A stack of three layers of electrons and holes

Fermions with the Coulomb interaction fill parallel planes, each with density 1/(πr_s²) and a neutralizing background in that plane, with no tunnelling. In Hartree units, we bound the ground-state energy per particle, ε, for d = 5, 8 and 20.

Layer | Height z | Charge | r_s | Flavours | Mass
1 | 0 | −1 | 6 | 2 | 0.5
2 | d | 1 | 6 | 6 | 1
3 | 2d | 1 | 15 | 4 | 1

Bounds on ε are rounded outwards (lower ones down, upper ones up). Gaps and the trial's gain come from the printed numbers.

A layer with ν flavours has kinetic energy at least t = 1/(ν m r_s²), and its Fermi sea has the exchange energy −8/(3π√ν r_s). From above, each layer is independently a sea, a polarized sea or a crystal (a polarized determinant of Gaussians on a triangular lattice). Let x be its share of the particles.

Layer | Share x | t | Exchange | Best state | Kinetic | Potential
1 | 25/54 | 0.0278 | −0.100 | polarized | 0.0556 | −0.1415
2 | 25/54 | 0.00463 | −0.0578 | crystal | 0.0352 | −0.1530
3 | 4/54 | 0.00111 | −0.0283 | crystal | 0.00890 | −0.0663
So Σxt = 0.0151 and ε ≤ −0.098.

From below (Onsager, Lieb–Narnhofer), smear each charge of layer i, and its background, over a ball of radius Rᵢ, and let zᵢⱼ be the layers' distances. By Newton's theorem that can only lower repulsion, and leaves attraction alone if Rᵢ + Rⱼ ≤ zᵢⱼ. The smeared energy is positive, once the self-energies 3x/(5R) are added. A sheet's potential is −2πn|z|, so unsmearing the backgrounds costs xᵢ⟨|zᵢⱼ + h − h′| − zᵢⱼ⟩/r_s,j² for each ordered pair of layers, h and h′ being heights in their balls. Within a layer that's 18xR/(35r_s²). For hollow shells 3/5 and 18/35 become 1/2 and 2/3.

d = 5 | 1 | 2 | 3
R | 2.5 | 2.5 | 7.5
R/r_s | 0.42 | 0.42 | 0.50
self-energy | 0.1111 | 0.1111 | 0.0059
own background | 0.0165 | 0.0165 | 0.0013
Opposite charges about touch for 1–2 (2.5 + 2.5 ≤ 5) and 1–3 (2.5 + 7.5 ≤ 10). The overlap 2–3 (2.5 + 7.5 > 5) costs 0.0008. So ε ≥ 0.0151 − 0.2281 − 0.0343 − 0.0008, which certifies −0.249.

d = 8 | 1 | 2 | 3
R | 4 | 4 | 9.9
R/r_s | 0.67 | 0.67 | 0.66
self-energy | 0.0694 | 0.0694 | 0.0045
own background | 0.0265 | 0.0265 | 0.0017
Opposite charges about touch for 1–2 (4 + 4 ≤ 8). The overlap 2–3 (4 + 9.9 > 8) costs 0.0005. So ε ≥ 0.0151 − 0.1433 − 0.0547 − 0.0005, which certifies −0.184.

d = 20 | 1 | 2 | 3
R | 6.5 | 6.5 | 16.1
R/r_s | 1.1 | 1.1 | 1.1
self-energy | 0.0427 | 0.0427 | 0.0028
own background | 0.0430 | 0.0430 | 0.0027
The overlap 2–3 costs less than 0.0001. So ε ≥ 0.0151 − 0.0882 − 0.0887 − 0.0001, which certifies −0.162.

ε ≥ | d = 5 | d = 8 | d = 20
equal shells | −0.229 (R = 2.5) | −0.180 (R = 4) | −0.172 (R = 5.4)
unequal shells | −0.222 | −0.177 | −0.169
unequal balls | −0.249 | −0.184 | −0.162
best gap/0.113, the trial's gain over Σxt | 110% | 70% | 57%